IMS localization for one electron and a row of nuclei

(a) One electron has H = −∇² − Σ2Zᵢ/rᵢ in Rydberg units, with fixed charges Z = (1, 3, 1) on a line at x = (0, 9/2, 15/2). Enclose its lowest energy E₀, without the nuclei's repulsion.
(b) As in (a), with x = (0, 6, 10).
(c) As in (a), with x = (0, 15, 25).

Bounds are rounded outwards (lower ones down, upper ones up), and each ramp's cost is rounded up. Percentage gaps come from the rounded numbers as printed.

(a) Sharing the kinetic energy in proportion to the charges gives the united atom's energy. The united atom gives E₀ ≥ −(1 + 3 + 1)² = −25. To use the distances, write H = ΣJHJ − Σ|∇J|² for cut-offs J on overlapping slabs, with ΣJ² = 1. A cosine ramp of width w costs π²/(4w²) < 5/(2w²), and a slab pays for its narrower ramp. With the kinetic energy a slab's own nucleus gives at least −Z², and each other one at least −2Z over its distance from the slab.

With the ramps on [5/2, 15/4] and [21/4, 13/2], the slabs give
  around x = 0: −1 − 8 − 8/15 − 8/5 = −167/15 > −11.2
  around x = 9/2: −9 − 4/5 − 2 − 8/5 = −67/5 = −13.4
  around x = 15/2: −1 − 8/21 − 8 − 8/5 = −1153/105 > −11.0
and E₀ is at least the least of these.

The 1s state of charge Z has ⟨1/r⟩ = 1/R − (1/R + Z)e^(−2ZR) about a point at distance R. The 1s state at x = 9/2 gives E₀ ≤ −9 − 4/9 + 58e^(−27)/9 − 2/3 + 20e^(−18)/3 < −10.1.

So −13.4 ≤ E₀ ≤ −10.1, a gap of 33% of the upper bound's size.

(b) The united atom gives E₀ ≥ −(1 + 3 + 1)² = −25.

With the ramps on [7/2, 5] and [7, 17/2], the slabs give
  around x = 0: −1 − 6 − 2/5 − 10/9 = −383/45 > −8.52
  around x = 6: −9 − 4/7 − 4/3 − 10/9 = −757/63 > −12.02
  around x = 10: −1 − 2/7 − 6 − 10/9 = −529/63 > −8.40
and E₀ is at least the least of these.

The 1s state at x = 6 gives E₀ ≤ −9 − 1/3 + 19e^(−36)/3 − 1/2 + 13e^(−24)/2 < −9.83.

So −12.02 ≤ E₀ ≤ −9.83, a gap of 22% of the upper bound's size.

(c) The united atom gives E₀ ≥ −(1 + 3 + 1)² = −25.

With the ramps on [10, 14] and [16, 20], the slabs give
  around x = 0: −1 − 6 − 2/11 − 5/32 = −2583/352 > −7.34
  around x = 15: −9 − 1/5 − 2/5 − 5/32 = −1561/160 > −9.76
  around x = 25: −1 − 1/8 − 6 − 5/32 = −233/32 > −7.29
and E₀ is at least the least of these.

The 1s state at x = 15 gives E₀ ≤ −9 − 2/15 + 92e^(−90)/15 − 1/5 + 31e^(−60)/5 < −9.33.

So −9.76 ≤ E₀ ≤ −9.33, a gap of 4.6% of the upper bound's size.